Raising a lower bound with T1 and T2 operators, a few at a time: 6 electrons in 5 orbitals of the molecule NCC(O)F

The molecule C₂H₆FNO (SMILES NCC(O)F, with its heavy atoms numbered from the left). Bond lengths in Å: C3–F 1.39; C3–H10 1.10. We keep 6 electrons in 5 localized RHF/6-31G orbitals, and freeze the other 36. Filled in the mean field: 1 = σ(C3–F), 2 = σ(C3–H10), 3 = p(F). Empty: 4 = σ*(C3–F), 5 = σ*(C3–H10).

Let a_p and b_p remove an up and a down electron from orbital p, and E_pq = a_p†a_q + b_p†b_q. Then H = Σ h_pq E_pq + ½ Σ (pq|rs) (E_pq E_rs − δ_qr E_ps) is defined by these rounded integrals, with h_pq = h_qp and (pq|rs) = (qp|rs) = (rs|pq). Any others are set to zero. That can drop small repulsion integrals, apart from their mean field, which we add to h. With that and the rounding, this H is only a model of the active space. Energies are in millihartree.
h11 = −4160, h22 = −2798, h33 = −3524, h44 = −2698, h55 = −1903, h12 = −142, h13 = −16, h14 = 365, h23 = −54, h24 = −142, h25 = −264, h34 = 7, h35 = 51, h45 = −99
(11|11) = 891, (11|22) = 388, (11|33) = 735, (11|44) = 684, (11|55) = 391, (22|22) = 706, (22|33) = 294, (22|44) = 458, (22|55) = 643, (33|33) = 884, (33|44) = 552, (33|55) = 297, (44|44) = 643, (44|55) = 458, (55|55) = 636
(12|12) = 10, (13|13) = 64, (14|14) = 178, (15|15) = 11, (24|24) = 30, (25|25) = 161, (34|34) = 22, (35|35) = 4, (45|45) = 27
(11|12) = 17, (11|14) = −143, (11|15) = −8, (11|23) = 10, (11|24) = 42, (11|25) = 86, (11|34) = −5, (11|35) = −17, (11|45) = 28, (22|12) = 9, (22|13) = 11, (22|14) = 82, (22|15) = 23, (22|23) = −5, (22|25) = 11, (22|34) = 5, (22|35) = 12, (22|45) = 14, (33|12) = 6, (33|14) = −200, (33|15) = −14, (33|23) = 6, (33|24) = 33, (33|25) = 44, (33|34) = −7, (33|35) = −34, (33|45) = 23, (44|12) = 14, (44|14) = −15, (44|23) = 6, (44|24) = 22, (44|25) = 115, (44|35) = −7, (44|45) = 11, (55|12) = 6, (55|13) = 7, (55|14) = 80, (55|15) = 18, (55|23) = −5, (55|35) = 12, (55|45) = 9
(12|13) = 5, (12|14) = 8, (12|15) = 8, (12|24) = 16, (12|25) = 10, (12|45) = 13, (13|24) = 4, (13|34) = −30, (13|45) = 7, (14|15) = 12, (14|24) = −5, (14|25) = 36, (14|35) = 16, (14|45) = −9, (15|24) = 12, (15|25) = −5, (15|45) = 14, (23|25) = 6, (24|25) = 6, (24|45) = 24, (25|35) = −4, (25|45) = −7

E₀ is the lowest energy of this finite-basis H for 6 electrons with total spin 0. ⟨H⟩ is linear in the moments γ_pq = ⟨E_pq⟩ and Γ(pq|rs) = ⟨E_pq E_rs⟩ − δ_qr γ_ps, the spin-free one- and two-electron reduced density matrices (RDMs). As H is real, we can take the state to be real, with γ_pq = γ_qp and Γ(pq|rs) = Γ(rs|pq) = Γ(qp|sr). Minimizing ⟨H⟩ over all values of the moments that meet a chosen set of necessary conditions is a semidefinite program, and gives a lower bound (the variational 2-RDM method, or bootstrap).

Our operators are the excitations E_pq, the triplet excitations M_pq = √6 b_p†a_q, the singlet pairs S_pq = b_q a_p + b_p a_q, the triplet pairs T_pq = √6 a_q a_p, the hole pairs S† and T†, and c_p = √2 a_p and c†. The square roots only clear fractions. Averaging a state over all directions of its spin leaves γ and Γ unchanged, so we always do so, for trial states too. Then γ and Γ determine the averages of our operators' products, through ⟨a_p†a_q⟩ = γ_pq/2, ⟨a_p†b_r†b_s a_q⟩ = [2Γ(pq|rs) + Γ(ps|rq)]/6 and ⟨a_p†a_r†a_s a_q⟩ = [Γ(pq|rs) − Γ(ps|rq)]/6, and the same with a and b exchanged.

The N-representability conditions that we impose are:
- Sum rules, two for the number of electrons and one for the total spin: Σ γ_pp = 6, Σ_r Γ(pq|rr) = 5γ_pq and Σ_r Γ(pr|rq) = −γ_pq.
- The square O†O has ⟨O†O⟩ ≥ 0 for every real combination O of the operators in a chosen basis, so that their moment matrix ⟨A†B⟩ is positive semidefinite. It has a block for each type of operator, and the constant 1 counts as type E. Complete blocks give the P (S, T), Q (S†, T†) and G (E, M) conditions.

For a cubic operator O, the three-body terms cancel in the anticommutator {O†, O} = O†O + OO†, which we take as its square. So ⟨{O†, O}⟩ ≥ 0 is one more condition on the same moments (Erdahl). Cubic operators in the basis get blocks of their own, with entries ⟨{A†, B}⟩. The blocks Ec and Ma hold the products E_pq c_r (spin 1/2) and M_pq a_r (spin 3/2), and if complete they give the T2 condition. Sc and Ta hold S_pq c_r (spin 1/2) and T_pq a_r (spin 3/2), and give T1. Not all are independent, as S_pq c_r + S_qr c_p + S_rp c_q = 0.

This H is small enough to diagonalize, so we do that first. To make a trial state, we take the main kets of the exact lowest state, and optimize and round their amplitudes. This trial state, which we don't normalize, gives an upper bound. In its kets, pq creates the singlet pair a_p†b_q† + a_q†b_p†, and pp creates a_p†b_p†.
ψ = 1000|11 22 33⟩ − 92|11 33 55⟩ − 79|22 33 44⟩ − 15|14 25 33⟩ − 14|11 33 44⟩ − 11|11 22 44⟩ + 9|14 22 33⟩ − 8|15 24 33⟩ + 8|33 44 55⟩ − 7|12 33 44⟩ − 7|14 22 35⟩ − 6|12 33 55⟩ − 5|11 23 55⟩ − 4|22 33 45⟩ − 3|22 33 55⟩ + 2|11 22 35⟩ − 2|11 33 45⟩ + 2|22 35 44⟩ + 2|25 33 44⟩ − |11 22 55⟩ − |14 33 55⟩ + |15 33 44⟩ + |24 33 55⟩
Its energy is U ≈ −12994.890, and its correlation energy, counted from its first ket, is 32. The orbitals hold 1.99, 1.98, 2.00, 0.01 and 0.02 electrons. By the gap we mean U minus the lower bound, and by a gain or loss a rise or fall of the lower bound. We also use E₀ to judge our progress and decide when to stop.

We start with every linear and quadratic operator in the basis. The bound is then −12995.899.

At each step we look for single operators or small groups that would rule out the current minimizer, and shortlist them, mainly by cheap estimates that use ψ. We try each candidate by solving again, and keep the one that raises the bound most per operator. Those that we show or work through are picked afterwards: the winner, and a sample that favours large gains and violations. Choices are made before rounding, and ties or very near ties are broken arbitrarily. Gains, losses and computed bounds follow from the rounded gaps, so a very small gain or loss shows as zero. Moments, matrix entries, weights and other diagnostics are each rounded from unrounded values, so they can disagree in the last digits, or show as zero when small. Numbers are computed in floating point unless they are called proved. Proved bounds are rounded outwards, and the windows between them come from the printed numbers, as do percentages. By the minimizer we mean the optimal moments, taken near their analytic centre if they aren't unique.

The dual solution is a certificate: it writes ⟨H⟩ as the bound plus nonnegative terms, such as weighted squares. A term's slack is its value in ψ, so the slacks add up to the gap and show where the bound, or ψ, falls short. In a tight certificate, an operator's square can therefore have a large weight only if the operator nearly annihilates ψ. A certificate's split into squares isn't unique, so squares that we quote in different places can come from different splits. If a square averages to −v at the minimizer, forcing it up to zero should raise the bound by about kv²/2, where k is its stiffness. A new operator often gains more than that, since it allows other squares too. One extra solve gives the stiffness of every square: 1/k = gᵀ(∇²Φ)⁻¹g, where g is the gradient of that average with respect to the independent moments, and Φ = −μ Σ log det is the interior-point solver's barrier, summed over the blocks and scalar inequalities, at the central path's point with μ = gap/200.

Step 1. The gap is 1.009. We try 22 candidates, and show 7.
Terms with most slack, taking at most one from each block: the square of E22 + 0.99 E55 + 0.54 E12 − 1.32 + … with weight 110 has 0.42; the square of M22 − 0.31 M44 + 0.25 M55 − 0.18 M32 + … with weight 80 has 0.13.
(a) The minimizer has Γ(12|54) = −0.011 (−0.008 in ψ; coefficient 26 in ⟨H⟩, counting every term with this moment) and Γ(45|54) = −0.0017 (0.0002 in ψ; coefficient 27 in ⟨H⟩). For A = M41a4, B = M51a5 and C = M52a4,
⟨{A†, A}⟩ = 3γ44 − Γ(11|44) − 2Γ(14|41) − 3Γ(44|44) = −0.0002
⟨{A†, B}⟩ = −Γ(44|55) − 2Γ(45|54) = −0.0007, ⟨{B†, B}⟩ = 3γ55 − Γ(11|55) − 2Γ(15|51) − 3Γ(55|55) = 0.003
⟨{A†, C}⟩ = −2Γ(12|54) − Γ(14|52) = 0.015, ⟨{B†, C}⟩ = Γ(12|54) − Γ(14|52) = −0.019, ⟨{C†, C}⟩ = 3γ55 + Γ(22|44) − 2Γ(22|55) − Γ(24|42) − Γ(25|52) − 2Γ(44|55) − Γ(45|54) = 0.09
So O = A − 0.8B − 0.3C has ⟨{O†, O}⟩ = −0.0072, against 0.0018 in ψ.
Adding M41a4, M51a5 and M52a4 would give the enlarged matrix the lowest eigenvalue −0.0044, whose eigenvector's square has stiffness 22000, which suggests a gain of 0.21. They gain 0.305, and separately they gain 0.002, 0.000 and 0.000.
(b) The minimizer has Γ(12|54) = −0.011 (−0.008 in ψ; coefficient 26 in ⟨H⟩) and Γ(44|44) = 0.0142 (0.0133 in ψ). For A = M41a4, B = M42a5 and C = M52a4,
⟨{A†, A}⟩ = 3γ44 − Γ(11|44) − 2Γ(14|41) − 3Γ(44|44) = −0.0002
⟨{A†, B}⟩ = Γ(12|45) − Γ(15|42) = 0, ⟨{B†, B}⟩ = 3γ44 − 2Γ(22|44) + Γ(22|55) − Γ(24|42) − Γ(25|52) − 2Γ(44|55) − Γ(45|54) = 0.002
⟨{A†, C}⟩ = −2Γ(12|54) − Γ(14|52) = 0.015, ⟨{B†, C}⟩ = −3Γ(45|45) = −0.011, ⟨{C†, C}⟩ = 3γ55 + Γ(22|44) − 2Γ(22|55) − Γ(24|42) − Γ(25|52) − 2Γ(44|55) − Γ(45|54) = 0.09
So O = A − 0.4B − 0.2C has ⟨{O†, O}⟩ = −0.0040, against 0.00058 in ψ.
Adding M41a4, M42a5 and M52a4 would give eigenvalue −0.0033 and stiffness 140000, so we expect 0.76. They gain 0.586, and separately they gain 0.002, 0.000 and 0.000.
Gains from other candidates: E21c1, E45c1 and E54c1 → 0.155; S24c5 → 0.021; S24c5, S45c2 and S55c1 → 0.284; S44c2, S45c1 and S55c2 → 0.320; S45c2 and S55c1 → 0.228.
We keep M41a4, M42a5 and M52a4. Since M52a4 takes an electron from the nearly empty σ*(C3–F), and its adjoint takes an electron from the nearly empty σ*(C3–H10), both nearly annihilate ψ, and its square averages to only 0.089 there. The new certificate has M52a4 in the square of M41a4 − 0.66 M42a5 − 0.2 M52a4, with weight 168, and its cross terms with M52a4 supply 67 of the coefficient 72 of Γ(14|52) in ⟨H⟩.

Step 2. The gap is 0.423. We try 45 candidates, and show 11.
Terms with most slack: the square of E14 − 0.57 E25 + 0.55 E55 − 1.05 + … with weight 296 has 0.12; the square of M41a4 − 0.66 M42a5 − 0.2 M52a4 with weight 168 has 0.08; the square of S11† + 0.31 S13† − 0.22 S14† + 0.2 S12† + … with weight 81 has 0.035.
(a) The minimizer has Γ(12|54) = −0.0101 (−0.0075 in ψ; coefficient 26 in ⟨H⟩) and Γ(44|55) = 0.0034 (0.0012 in ψ). For A = M41a4, B = M42a5, C = M51a4 and D = M52a4,
⟨{A†, A}⟩ = 3γ44 − Γ(11|44) − 2Γ(14|41) − 3Γ(44|44) = 0.002288
⟨{A†, B}⟩ = Γ(12|45) − Γ(15|42) = −0.000345, ⟨{B†, B}⟩ = 3γ44 − 2Γ(22|44) + Γ(22|55) − Γ(24|42) − Γ(25|52) − 2Γ(44|55) − Γ(45|54) = 0.00160
⟨{A†, C}⟩ = 3γ45 − 2Γ(11|45) − Γ(14|51) − 3Γ(44|45) = −0.00037, ⟨{B†, C}⟩ = 0, ⟨{C†, C}⟩ = 3γ55 + Γ(11|44) − 2Γ(11|55) − Γ(14|41) − Γ(15|51) − 2Γ(44|55) − Γ(45|54) = 0.0021
⟨{A†, D}⟩ = −2Γ(12|54) − Γ(14|52) = 0.01258, ⟨{B†, D}⟩ = −3Γ(45|45) = −0.00701, ⟨{C†, D}⟩ = Γ(12|44) − 2Γ(12|55) − Γ(14|42) − Γ(15|52) = 0.0007, ⟨{D†, D}⟩ = 3γ55 + Γ(22|44) − 2Γ(22|55) − Γ(24|42) − Γ(25|52) − 2Γ(44|55) − Γ(45|54) = 0.0860
So O = A − 0.6B + 0.2C − 0.2D has ⟨{O†, O}⟩ = −0.00012, against 0.00052 in ψ.
Adding M51a4 would give eigenvalue −0.000077 and stiffness 270000, so we expect 0.001. It gains 0.002.
(b) The minimizer has Γ(44|55) = 0.0034 (0.0012 in ψ). For A = M42a5, B = M41a4 and C = M24a5,
⟨{A†, A}⟩ = 3γ44 − 2Γ(22|44) + Γ(22|55) − Γ(24|42) − Γ(25|52) − 2Γ(44|55) − Γ(45|54) = 0.00160
⟨{A†, B}⟩ = Γ(12|45) − Γ(15|42) = −0.00035, ⟨{B†, B}⟩ = 3γ44 − Γ(11|44) − 2Γ(14|41) − 3Γ(44|44) = 0.0023
⟨{A†, C}⟩ = −3Γ(24|24) = 0.096, ⟨{B†, C}⟩ = Γ(14|25) + 2Γ(15|24) = −0.076, ⟨{C†, C}⟩ = 3γ22 − 2Γ(22|44) − 2Γ(22|55) − Γ(24|42) − Γ(25|52) + Γ(44|55) − Γ(45|54) = 5.91
So O = A − 0.5B − 0.02C has ⟨{O†, O}⟩ = −0.00047, against 0.0011 in ψ.
Adding M24a5 would give eigenvalue −0.00045 and stiffness 140000, so we expect 0.014. It gains 0.047.
Gains from other candidates: M11a5 → 0.007; M12a3 → 0.021; M31a2 → 0.004; M33a4 → 0.004; M41a2 → 0.026; M43a4 → 0.004; M51a5 → 0.016; M52a5 → 0.009; S45c2 and S55c1 → 0.011.
We keep M24a5, which takes two electrons from σ*(C3–F) and σ*(C3–H10) and puts one into σ(C3–H10). The new certificate has M24a5 in the square of M41a4 − 0.8 M42a5 − 0.15 M52a4 + 0.01 M24a5, with weight 158, and its cross terms with M24a5 supply 7.3 of the coefficient 30 of Γ(24|24) in ⟨H⟩.

Step 3. The gap is 0.376. We try 44 candidates, and show 9.
Slack in each block or other part of the certificate, leaving out any that rounds to zero: E 0.188, M 0.027, S 0.017, S† 0.041, T† 0.028, Ma 0.075.
(a) The minimizer has Γ(12|54) = −0.0100 (−0.0075 in ψ; coefficient 26 in ⟨H⟩) and Γ(45|54) = −0.0007 (0.0002 in ψ; coefficient 27 in ⟨H⟩). For A = S45c2 and B = S55c1,
⟨{A†, A}⟩ = 4 − 2γ22 − 2γ44 − 2γ55 + Γ(22|44) + Γ(22|55) + 2Γ(44|55) + 2Γ(45|54) = 0.00272
⟨{A†, B}⟩ = 2Γ(12|54) = −0.0201, ⟨{B†, B}⟩ = 8 − 4γ11 − 8γ55 + 4Γ(11|55) + 4Γ(55|55) = 0.116
So O = A + 0.2B has ⟨{O†, O}⟩ = −0.00068, against 0.0011 in ψ.
Adding S45c2 and S55c1 would give eigenvalue −0.00074 and stiffness 16000, so we expect 0.004. They gain 0.006, though neither helps alone.
(b) The minimizer has Γ(12|54) = −0.0100 (−0.0075 in ψ; coefficient 26 in ⟨H⟩) and Γ(44|55) = 0.0030 (0.0012 in ψ). For A = M41a4, B = M42a5, C = M52a4 and D = M12a4,
⟨{A†, A}⟩ = 3γ44 − Γ(11|44) − 2Γ(14|41) − 3Γ(44|44) = 0.00213
⟨{A†, B}⟩ = Γ(12|45) − Γ(15|42) = −0.00054, ⟨{B†, B}⟩ = 3γ44 − 2Γ(22|44) + Γ(22|55) − Γ(24|42) − Γ(25|52) − 2Γ(44|55) − Γ(45|54) = 0.0017
⟨{A†, C}⟩ = −2Γ(12|54) − Γ(14|52) = 0.01241, ⟨{B†, C}⟩ = −3Γ(45|45) = −0.0073, ⟨{C†, C}⟩ = 3γ55 + Γ(22|44) − 2Γ(22|55) − Γ(24|42) − Γ(25|52) − 2Γ(44|55) − Γ(45|54) = 0.0867
⟨{A†, D}⟩ = −3Γ(12|14) = 0.0056, ⟨{B†, D}⟩ = −3Γ(14|54) = −0.0029, ⟨{C†, D}⟩ = 3γ15 − Γ(12|25) − Γ(14|45) − 2Γ(15|22) − 2Γ(15|44) = 0.0000, ⟨{D†, D}⟩ = 3γ11 − 2Γ(11|22) − 2Γ(11|44) − Γ(12|21) − Γ(14|41) + Γ(22|44) − Γ(24|42) = 0.085
So O = A − 0.5B − 0.2C − 0.1D has ⟨{O†, O}⟩ = −0.00042, against 0.0012 in ψ.
Adding M12a4 would give eigenvalue −0.00044 and stiffness 160000, so we expect 0.015. It gains 0.037.
Gains from other candidates: M11a4 → 0.013; M12a4, M12a5 and M51a5 → 0.044; M22a5 → 0.035; M41a2 → 0.032; M41a3 → 0.005; M51a4 → 0.003; M51a5 → 0.007.
We keep M12a4, which takes two electrons from σ(C3–H10) and σ*(C3–F) and puts one into σ(C3–F). Since M12a4 puts an electron into the nearly full σ(C3–F), and its adjoint puts an electron into the nearly full σ(C3–H10), both nearly annihilate ψ, and its square averages to only 0.087 there. The new certificate has M12a4 in the square of M41a4 − 0.82 M42a5 − 0.15 M52a4 − 0.03 M12a4 + …, with weight 161.

Step 4. The gap is 0.339. We try 41 candidates, and show 9.
add | lowest eigenvector of the enlarged matrix | eigenvalue −v | eigenvector's square in ψ | k | kv²/2 | gain
M12a3 | 0.8 M42a5 − 0.6 M41a4 + 0.09 M52a4 + 0.08 M12a3 + … | −0.00021 | 0.00028 | 1100000 | 0.024 | 0.041
M12a5 | 0.7 M41a4 − 0.7 M42a5 + 0.2 M12a5 − 0.1 M52a4 + … | −0.000060 | 0.00030 | 1100000 | 0.002 | 0.005
M12a5, M22a4, M22a5 | 0.6 M22a5 + 0.5 M42a5 − 0.5 M12a5 − 0.2 M41a4 + … | −0.0010 | 0.00041 | 33000 | 0.017 | 0.026
M12a5, M22a5 | 0.7 M22a5 + 0.6 M42a5 − 0.4 M12a5 − 0.3 M41a4 + … | −0.00084 | 0.00049 | 33000 | 0.012 | 0.021
M13a4 | 0.8 M41a4 − 0.6 M42a5 − 0.1 M52a4 + 0.03 M13a4 + … | −0.000045 | 0.00031 | 610000 | 0.001 | 0.002
M22a5 | 0.7 M42a5 + 0.6 M22a5 − 0.4 M41a4 − 0.08 M12a4 + … | −0.00053 | 0.00065 | 31000 | 0.004 | 0.011
M42a3 | 0.7 M41a4 − 0.7 M42a5 − 0.1 M52a4 + 0.002 M42a3 + … | −0.000024 | 0.00029 | 7200000 | 0.002 | 0.004
M51a5 | 0.7 M41a4 − 0.6 M51a5 − 0.2 M52a4 − 0.1 M42a5 + … | −0.00018 | 0.00092 | 11000 | <0.001 | 0.001
S45c2, S55c1 | S45c2 + 0.2 S55c1 | −0.00033 | 0.00072 | 14000 | 0.001 | 0.001
We keep M12a3, which takes two electrons from σ(C3–H10) and p(F) and puts one into σ(C3–F). The new certificate has M12a3 in the square of M41a4 − 0.88 M42a5 − 0.14 M52a4 − 0.08 M12a3 + …, with weight 157.

Step 5. The gap is 0.298. We try 40 candidates, and show 10.
add | eigenvector | −v | in ψ | k | kv²/2 | gain
M12a5 | 0.7 M41a4 − 0.7 M42a5 + 0.2 M12a5 − 0.1 M52a4 + … | −0.000036 | 0.00021 | 1400000 | 0.001 | 0.003
M22a5 | 0.7 M42a5 + 0.6 M22a5 − 0.3 M41a4 − 0.07 M12a4 + … | −0.00067 | 0.00056 | 25000 | 0.006 | 0.012
M23a4 | 0.7 M41a4 − 0.7 M42a5 − 0.1 M52a4 − 0.06 M23a4 + … | −0.000015 | 0.00019 | 7900000 | 0.001 | 0.002
M32a5 | 0.7 M41a4 − 0.7 M42a5 − 0.1 M52a4 + 0.1 M32a5 + … | −0.000018 | 0.00020 | 2200000 | <0.001 | 0.001
M33a5 | 0.7 M42a5 − 0.7 M41a4 + 0.3 M33a5 + 0.09 M52a4 + … | −0.000051 | 0.00020 | 590000 | 0.001 | 0.003
M43a5 | 0.8 M42a5 − 0.6 M41a4 + 0.08 M52a4 − 0.06 M43a5 + … | −0.00014 | 0.00016 | 1300000 | 0.013 | 0.025
M44a5 | 0.7 M42a5 − 0.5 M41a4 − 0.4 M44a5 + 0.08 M52a4 + … | −0.00051 | 0.00053 | 26000 | 0.003 | 0.008
M51a5 | 0.7 M42a5 − 0.7 M51a5 − 0.2 M52a4 + 0.06 M12a3 + … | −0.000049 | 0.0014 | 16000 | <0.001 | 0.000
M52a5 | 0.8 M41a4 − 0.6 M42a5 + 0.1 M52a5 − 0.1 M52a4 + … | −0.000026 | 0.00019 | 800000 | <0.001 | 0.001
S45c2, S55c1 | S45c2 + 0.2 S55c1 | −0.00018 | 0.00070 | 14000 | <0.001 | 0.000
We keep M43a5, which takes two electrons from p(F) and σ*(C3–H10) and puts one into σ*(C3–F).

Step 6. The gap is 0.273. We try 40 candidates, and show 8.
Slack by part: E 0.144, M 0.030, S 0.014, S† 0.035, T† 0.019, Ma 0.031.
Terms with most slack: the square of E14 − 0.67 E25 + 0.46 E55 − 0.88 + … with weight 298 has 0.08; the square of M41a4 − 0.91 M42a5 − 0.14 M52a4 − 0.09 M12a3 + … with weight 154 has 0.031.
(a) The minimizer has γ24 = −0.004 (0.000 in ψ; coefficient −284 in ⟨H⟩). For A = S24c5 and B = S22c5,
⟨{A†, A}⟩ = 4 − 2γ22 − 2γ44 − 2γ55 + 2Γ(22|44) + Γ(22|55) + 2Γ(24|42) + Γ(44|55) = 0.00055
⟨{A†, B}⟩ = −4γ24 + 4Γ(22|24) + 2Γ(24|55) = 0.00124, ⟨{B†, B}⟩ = 8 − 8γ22 − 4γ55 + 4Γ(22|22) + 4Γ(22|55) = 0.0016
So O = A − 0.7B has ⟨{O†, O}⟩ = −0.00040, against 0.0015 in ψ.
Adding S22c5 and S24c5 would give eigenvalue −0.00029 and stiffness 12000, so we expect 0.001. They gain 0.000.
(b) The minimizer has Γ(44|55) = 0.0027 (0.0012 in ψ). For A = M21a2, B = M42a5, C = M12a3 and D = M24a5,
⟨{A†, A}⟩ = 3γ22 − Γ(11|22) − 2Γ(12|21) − 3Γ(22|22) = 0.00069
⟨{A†, B}⟩ = Γ(12|45) + 2Γ(15|42) = −0.00124, ⟨{B†, B}⟩ = 3γ44 − 2Γ(22|44) + Γ(22|55) − Γ(24|42) − Γ(25|52) − 2Γ(44|55) − Γ(45|54) = 0.00177
⟨{A†, C}⟩ = 3Γ(12|13) = −0.0003, ⟨{B†, C}⟩ = −Γ(13|54) − 2Γ(14|53) = −0.0032, ⟨{C†, C}⟩ = 3γ11 − 2Γ(11|22) − 2Γ(11|33) − Γ(12|21) − Γ(13|31) + Γ(22|33) − Γ(23|32) = 0.038
⟨{A†, D}⟩ = Γ(14|25) − Γ(15|24) = −0.034, ⟨{B†, D}⟩ = −3Γ(24|24) = 0.078, ⟨{C†, D}⟩ = 0, ⟨{D†, D}⟩ = 3γ22 − 2Γ(22|44) − 2Γ(22|55) − Γ(24|42) − Γ(25|52) + Γ(44|55) − Γ(45|54) = 5.91
So O = A + B + 0.1C − 0.01D has ⟨{O†, O}⟩ = −0.00063, against 0.0010 in ψ.
Adding M21a2 would give eigenvalue −0.00058 and stiffness 23000, so we expect 0.004. It gains 0.004.
Gains from other candidates: M11a2 → 0.001; M14a5 → 0.001; M21a4 → 0.006; M22a5 → 0.013; M44a5 → 0.006; M51a5 → 0.000.
We keep M22a5, which takes two electrons from σ(C3–H10) and σ*(C3–H10) and puts one into σ(C3–H10). The new certificate has M22a5 in the square of M41a4 − 0.91 M42a5 − 0.14 M52a4 − 0.07 M22a5 + …, with weight 158, and its cross terms with M22a5 supply −8.8 of the coefficient −14 of Γ(25|45) in ⟨H⟩.

Step 7. The gap is 0.260. We try 37 candidates, and show 8.
(a) The minimizer has Γ(44|55) = 0.0026 (0.0012 in ψ). For A = M21a2, B = M42a5 and C = M12a3,
⟨{A†, A}⟩ = 3γ22 − Γ(11|22) − 2Γ(12|21) − 3Γ(22|22) = 0.00066
⟨{A†, B}⟩ = Γ(12|45) + 2Γ(15|42) = −0.00114, ⟨{B†, B}⟩ = 3γ44 − 2Γ(22|44) + Γ(22|55) − Γ(24|42) − Γ(25|52) − 2Γ(44|55) − Γ(45|54) = 0.00169
⟨{A†, C}⟩ = 3Γ(12|13) = −0.0004, ⟨{B†, C}⟩ = −Γ(13|54) − 2Γ(14|53) = −0.0032, ⟨{C†, C}⟩ = 3γ11 − 2Γ(11|22) − 2Γ(11|33) − Γ(12|21) − Γ(13|31) + Γ(22|33) − Γ(23|32) = 0.037
So O = A + 0.7B + 0.1C has ⟨{O†, O}⟩ = −0.00027, against 0.00077 in ψ.
Adding M21a2 would give eigenvalue −0.00055 and stiffness 20000, so we expect 0.003. It gains 0.004.
(b) The minimizer has Γ(12|54) = −0.0099 (−0.0075 in ψ; coefficient 26 in ⟨H⟩). For A = M41a4, B = M31a3, C = M42a5 and D = M52a4,
⟨{A†, A}⟩ = 3γ44 − Γ(11|44) − 2Γ(14|41) − 3Γ(44|44) = 0.001970
⟨{A†, B}⟩ = −Γ(33|44) − 2Γ(34|43) = −0.000538, ⟨{B†, B}⟩ = 3γ33 − Γ(11|33) − 2Γ(13|31) − 3Γ(33|33) = 0.00127
⟨{A†, C}⟩ = Γ(12|45) − Γ(15|42) = −0.000646, ⟨{B†, C}⟩ = 0, ⟨{C†, C}⟩ = 3γ44 − 2Γ(22|44) + Γ(22|55) − Γ(24|42) − Γ(25|52) − 2Γ(44|55) − Γ(45|54) = 0.00169
⟨{A†, D}⟩ = −2Γ(12|54) − Γ(14|52) = 0.012209, ⟨{B†, D}⟩ = 0, ⟨{C†, D}⟩ = −3Γ(45|45) = −0.00671, ⟨{D†, D}⟩ = 3γ55 + Γ(22|44) − 2Γ(22|55) − Γ(24|42) − Γ(25|52) − 2Γ(44|55) − Γ(45|54) = 0.0872
So O = A + 0.4B − 0.2C − 0.16D has ⟨{O†, O}⟩ = −0.000035, against 0.00047 in ψ.
Adding M31a3 would give eigenvalue −0.00015 and stiffness 220000, so we expect 0.002. It gains 0.011.
Gains from other candidates: M12a5, M52a5 and M54a5 → 0.014; M41a5 → 0.003; M42a4 and M51a4 → 0.010; M51a2 → 0.001; M51a4 → 0.004; S45c2 and S55c1 → 0.000.
We keep M31a3, which takes two electrons from σ(C3–F) and p(F) and puts one into p(F).

Step 8. The gap is 0.249. We try 47 candidates, and show 7.
Gains from some candidates: M12a5 → 0.004; M21a2 → 0.004; M42a4 and M51a4 → 0.012; M42a4, M51a4 and M54a5 → 0.014; M51a4 → 0.004; M51a5 → 0.004; S11c4, S15c4 and S25c1 → 0.002.
A larger group can help where its members can't. So when progress is slow, we may also add many of a block's operators at once, and repeatedly drop those that the certificate needs least. Of the groups along the way that are small enough for one step (never over 14) and keep over 15% of the gain that the pruning starts with, we take the one that gains most per operator. Blocks that are hardly violated or lack fewer than four operators are left out. A dash means that the operators added gain too little to be worth pruning, or that pruning left no such group. In block Ec the pruning starts from only 64 of the missing operators.
block | lowest eigenvalue if complete | missing operators | gain from all | group left by pruning | its gain | per operator
Ec | −0.0022 | 125 | 0.223 | – | – | –
Ma | −0.0024 | 41 | 0.183 | M14a5, M41a5 | 0.038 | 0.019
Sc | −0.0027 | 50 | 0.172 | S11c2, S22c1, S22c5, S33c1, S44c1, S44c5, S55c1, S55c2 | 0.032 | 0.0040
We keep M14a5 and M41a5.

Step 9. The gap is 0.211. We try 39 candidates, and show 6.
add | eigenvector | −v | in ψ | k | kv²/2 | gain
M12a5 | 0.9 M42a5 − 0.4 M12a5 + 0.3 M22a5 + 0.07 M12a3 + … | −0.00020 | 0.00015 | 220000 | 0.004 | 0.010
M21a2 | 0.8 M42a5 + 0.6 M21a2 + 0.2 M41a4 + 0.08 M12a3 + … | −0.00062 | 0.00011 | 28000 | 0.005 | 0.006
M51a5 | 0.7 M42a5 − 0.6 M51a5 − 0.3 M31a3 + 0.2 M41a4 + … | −0.00067 | 0.00026 | 18000 | 0.004 | 0.006
M52a5 | 0.8 M52a5 + 0.4 M22a5 + 0.4 M42a5 − 0.1 M41a5 + … | −0.00033 | 0.00054 | 35000 | 0.002 | 0.003
M54a5 | 0.8 M42a5 − 0.5 M41a4 − 0.4 M54a5 − 0.1 M31a3 + … | −0.00013 | 0.00016 | 91000 | 0.001 | 0.003
S11c4, S15c4 | S15c4 − 0.3 S11c4 | −0.000021 | 0.00057 | 14000 | <0.001 | 0.000
We keep M12a5, which takes two electrons from σ(C3–H10) and σ*(C3–H10) and puts one into σ(C3–F). The new certificate has M12a5 in the square of M42a5 − 0.15 M41a4 − 0.11 M12a5 + 0.09 M12a3 + …, with weight 172, and its cross terms with M12a5 supply 76 of the coefficient 164 of Γ(14|22) in ⟨H⟩.

Step 10. The gap is 0.201. We try 39 candidates, and show 9.
(a) The minimizer has γ15 = −0.0016 (−0.0001 in ψ; coefficient 0 in ⟨H⟩). For A = S15c4 and B = S11c4,
⟨{A†, A}⟩ = 4 − 2γ11 − 2γ44 − 2γ55 + Γ(11|44) + 2Γ(11|55) + 2Γ(15|51) + Γ(44|55) = 0.000211
⟨{A†, B}⟩ = −4γ15 + 4Γ(11|15) + 2Γ(15|44) = 0.00092, ⟨{B†, B}⟩ = 8 − 8γ11 − 4γ44 + 4Γ(11|11) + 4Γ(11|44) = 0.00312
So O = A − 0.3B has ⟨{O†, O}⟩ = −0.000060, against 0.00063 in ψ.
Adding S11c4 and S15c4 would give eigenvalue −0.000056 and stiffness 16000, so we expect less than 0.001. They gain 0.000.
(b) The minimizer has Γ(15|22) = −0.0035 (−0.0002 in ψ; coefficient 46 in ⟨H⟩). For A = M52a5, B = M12a5, C = M22a5 and D = M41a5,
⟨{A†, A}⟩ = 3γ55 − Γ(22|55) − 2Γ(25|52) − 3Γ(55|55) = 0.00147
⟨{A†, B}⟩ = 3γ15 − Γ(12|25) − 2Γ(15|22) − 3Γ(15|55) = 0.00079, ⟨{B†, B}⟩ = 3γ11 − 2Γ(11|22) − 2Γ(11|55) − Γ(12|21) − Γ(15|51) + Γ(22|55) − Γ(25|52) = 0.0017
⟨{A†, C}⟩ = 3γ25 − 3Γ(22|25) − 3Γ(25|55) = −0.00055, ⟨{B†, C}⟩ = 3γ12 − 3Γ(12|22) − 2Γ(12|55) − Γ(15|52) = 0.00088, ⟨{C†, C}⟩ = 3γ22 − 3Γ(22|22) − Γ(22|55) − 2Γ(25|52) = 0.0022
⟨{A†, D}⟩ = −2Γ(12|54) − Γ(14|52) = 0.0102, ⟨{B†, D}⟩ = −3Γ(12|14) = 0.0015, ⟨{C†, D}⟩ = −2Γ(12|24) − Γ(14|22) = 0.0003, ⟨{D†, D}⟩ = 3γ44 − 2Γ(11|44) + Γ(11|55) − Γ(14|41) − Γ(15|51) − 2Γ(44|55) − Γ(45|54) = 0.086
So O = A − 0.5B + 0.4C − 0.1D has ⟨{O†, O}⟩ = −0.00039, against 0.0012 in ψ.
Adding M52a5 would give eigenvalue −0.00063 and stiffness 31000, so we expect 0.006. It gains 0.008.
Gains from other candidates: M21a2 → 0.005; M21a5 → 0.006; M33a5 → 0.000; M34a5 → 0.004; M42a4 → 0.001; M51a2 → 0.003; M51a5 → 0.005.
We keep M52a5, which takes two electrons from σ(C3–H10) and σ*(C3–H10) and puts one into σ*(C3–H10).

In tables, O combines the new operators, and perhaps some already in the basis, so that its square has a negative average at the minimizer.

Steps 11 to 15, showing only what we keep:
step | gap | add | O | ⟨{O†, O}⟩ | in ψ | gain
11 | 0.193 | M51a2 | M22a5 + 0.8 M52a5 − 0.5 M12a5 − 0.1 M12a4 − 0.1 M41a5 − 0.01 M51a2 | −0.00020 | 0.00073 | 0.011
12 | 0.182 | M32a3 | M52a5 + 0.7 M32a3 − 0.1 M41a5 − 0.06 M52a4 − 0.01 M24a5 | −0.00030 | 0.000094 | 0.007
13 | 0.175 | M33a5 | M22a5 + 0.8 M33a5 − 0.5 M12a5 − 0.1 M12a4 + 0.05 M43a5 − 0.01 M51a2 | −0.00023 | 0.00027 | 0.007
14 | 0.168 | M53a4 | (no short one found with round coefficients and a sizeable violation) | – | – | 0.005
15 | 0.163 | M34a5 | (no short one found with round coefficients and a sizeable violation) | – | – | 0.005

Step 16. The gap is 0.158. We try 46 candidates, and show 4.
Slack by part: E 0.084, M 0.010, S 0.007, S† 0.018, T† 0.012, Ma 0.027.
Terms with most slack: the square of E14 − 0.28 E25 + 0.23 E55 − 0.57 + … with weight 502 has 0.046; the square of M41a4 + 0.53 M52a5 + 0.34 M32a3 + 0.33 M31a3 + … with weight 128 has 0.014; the square of T14† + 0.51 T25† − 0.18 T13† + 0.12 T15† + … with weight 159 has 0.010.
Gains from some candidates: M21a5, M44a5 and M51a5 → 0.011; M42a3 → 0.004; M44a5 → 0.004; S12c3 and S24c5 → 0.000.
We again add many operators at once and prune them. In block Ec the pruning starts from only 64 of the missing operators.
block | lowest eigenvalue if complete | missing operators | gain from all | group left by pruning | its gain | per operator
Ec | −0.0012 | 125 | 0.132 | – | – | –
Ma | −0.0011 | 32 | 0.092 | M21a5, M22a4, M23a5, M31a4, M31a5, M32a4, M41a2, M41a3, M42a3, M51a3, M52a3, M54a5 | 0.060 | 0.0050
Sc | −0.0012 | 50 | 0.082 | – | – | –
We keep M21a5, M22a4, M23a5, M31a4, M31a5, M32a4, M41a2, M41a3, M42a3, M51a3, M52a3 and M54a5.

With 30 operators added, the bound is −12994.988 and the gap is 0.098. We stop here to keep the program small.

To judge what completing one block would gain, we can add up kv²/2 over the negative eigenvectors that it would have at the last minimizer:
block | lowest eigenvalue | Σ kv²/2 | gain
Ec | −0.00044 | 0.070 | 0.072
Ma | −0.00037 | 0.015 | 0.032
Sc | −0.00053 | 0.013 | 0.026
Ta | 0 | 0 | 0.000
Completing every cubic block would leave a gap of 0.026.

The sum-of-squares certificate for the conditions that we chose, rounded to rational numbers and verified in exact arithmetic, proves E₀ ≥ −12994.988. These are some of its main squares:
weight | operator | slack
577 | E14 + 0.19 E22 + 0.19 E55 − 0.62 + … | 0.038
121 | M22a5 + 0.4 M33a5 + 0.15 M22a4 − 0.13 M54a5 + … | 0.004
121 | M12a5 + 0.21 M31a4 − 0.2 M42a5 − 0.18 M23a5 + … | 0.004
108 | M42a5 − 0.24 M31a4 + 0.2 M23a5 − 0.11 M41a4 + … | 0.002
81 | M54a5 + 0.83 M22a4 + 0.26 M21a5 + 0.08 M31a5 + … | 0.002
34 | M31a4 − 0.85 M23a5 − 0.19 M22a4 + 0.13 M33a5 + … | 0.003
The sum E22 + E55 counts the electrons in σ(C3–H10) and σ*(C3–H10) together, and that number fluctuates much less than its parts: its variance is 0.0013 in ψ, against 0.035 for E22 alone.

With the trial state, we have proved −12994.988 ≤ E₀ ≤ −12994.889, a window of 0.099, or 0.31% of ψ's correlation energy. Our earlier diagonalization gave E₀ ≈ −12994.915, so the lower bound is off by 0.073 and the upper by 0.026.